Where are the electrons of Bi⁷⁶⁺?

Bi⁷⁶⁺ (nitrogen-like bismuth) has 7 electrons and a fixed nucleus, with H = Σᵢ(−½∇ᵢ² − 83/rᵢ) + W (continuum, nonrelativistic, atomic units), where W sums 1/rᵢⱼ over 21 pairs. Let n count the electrons within R of the nucleus. Bound ⟨n⟩ in an exact ground state, of energy E, for R = 0.028, 0.064 and 0.09 bohr.

Bounds are rounded outwards (lower ones down, upper ones up). The gap and percentages come from the printed numbers.

The Hartree–Fock determinant 1s² 2s² 2p³ ⁴S° gives E ≤ −10838.2. So for any number t, a lower bound L on H + tn gives, in the ground state, t⟨n⟩ ≥ L − E ≥ L + 10838.2. Smearing the 7 electrons to Gaussians of width s lowers their repulsion, and their difference from a screening charge (charges q shaped like exp(−r²/a²)) has a positive Coulomb energy. Dropping that square gives Onsager's inequality W ≥ Σᵢu(rᵢ) − D, with u(r) = maxₛ[Σq erf(r/√(a² + s²))/r − 1/(√(2π)s)] and D = ΣΣqq′/√(π(a² + a′²)). That leaves independent electrons, whose lowest levels we add up. At t = 0, (q, a) = (1.36, 0.017), (2.34, 0.041), (3.28, 0.08) gives D ≤ 389.13 (the unrounded sum of self-energies near 43.4, 53.3, 53.6 and cross terms near 80.9, 61.5, 96.3). At a few radii, with one term for each Gaussian and the smeared electron's self-energy last, adding the terms as rounded:

r | best s | u(r) | screened charge 83 − ru
0.01 | 0.014 | 65 + 60 + 45 − 28 = 142 | 81.6
0.02 | 0.017 | 52 + 56 + 44 − 23 = 129 | 80.4
0.05 | 0.029 | 26.2 + 39.4 + 39.0 − 13.8 = 90.8 | 78.5
0.1 | 0.053 | 13.4 + 22.6 + 28.2 − 7.5 = 56.7 | 77.3
0.2 | 0.11 | 6.7 + 11.5 + 15.8 − 3.6 = 30.4 | 76.9

Lower bounds on the filled levels of −½∇² − 83/r + u are 1s² −3313.83, 2s² −784.90, 2p³ −775.92, so E ≥ −10525.22 − 389.13 ≥ −10914.4. That gap, 76.2 or 0.70% of the upper bound's size, gets divided by t, so t can't be small, while a large t distorts the atom.

The term tn is a barrier of radius R for t > 0, which bounds the count from below, and a well for t < 0, which bounds it from above. The screening is refitted each time. The table has the best t of a round series, and, if that gives information, a smaller and a larger one.

R | t | L | count
0.028 | 300 | −10319.1 | ≥ 1.73
0.028 | 700 | −9557.9 | ≥ 1.82
0.028 | 1500 | −8167.9 | ≥ 1.78
0.028 | −200 | −11324.3 | ≤ 2.44
0.028 | −500 | −11984.9 | ≤ 2.30
0.028 | −1000 | −13187.6 | ≤ 2.35
0.064 | 100 | −10475.0 | ≥ 3.63
0.064 | 200 | −10062.2 | ≥ 3.88
0.064 | 500 | −8985.6 | ≥ 3.70
0.064 | −100 | −11401.1 | ≤ 5.63
0.064 | −200 | −11930.5 | ≤ 5.47
0.064 | −500 | −13630.1 | ≤ 5.59
0.09 | 100 | −10325.0 | ≥ 5.13
0.09 | 200 | −9764.5 | ≥ 5.36
0.09 | 500 | −8362.1 | ≥ 4.95
0.09 | −150 | −11847.8 | ≤ 6.74
0.09 | −300 | −12824.8 | ≤ 6.63
0.09 | −700 | −15495.5 | ≤ 6.66

For the barrier of height 700 and radius 0.028, (q, a) = (1.34, 0.018), (2.41, 0.045), (3.23, 0.085) gives D ≤ 362.98 and, per electron, the lower bounds 1s² −2750.08, 2s² −747.86, 2p³ −733.01, so H + tn ≥ −9194.91 − 362.98 ≥ −9557.9. Hence ⟨n⟩ ≥ (−9557.9 + 10838.2)/700 ≥ 1.82.

For the well of depth 500 and radius 0.028, (q, a) = (1.36, 0.017), (2.59, 0.036), (3.03, 0.071) gives D ≤ 444.10 and, per electron, the lower bounds 1s² −3726.83, 2p⁵ −817.42, so H + tn ≥ −11540.76 − 444.10 ≥ −11984.9. Hence ⟨n⟩ ≤ (−11984.9 + 10838.2)/(−500) ≤ 2.30.

Taking the best rows, and that the count lies between 0 and 7:

R | subshells with ⟨r⟩ < R | determinant's count | certified count | enclosed charge 83 − ⟨n⟩
0.028 | 1s | 2.01 | 1.82 to 2.30 | 80.70 to 81.18
0.064 | 1s 2p | 4.50 | 3.88 to 5.47 | 77.53 to 79.12
0.09 | 1s 2s 2p | 5.99 | 5.36 to 6.63 | 76.37 to 77.64

The intervals span 24%, 35% and 21% of the determinant's counts. On average at most 1.64 electrons lie beyond 0.09 bohr, and at least 0.37 do.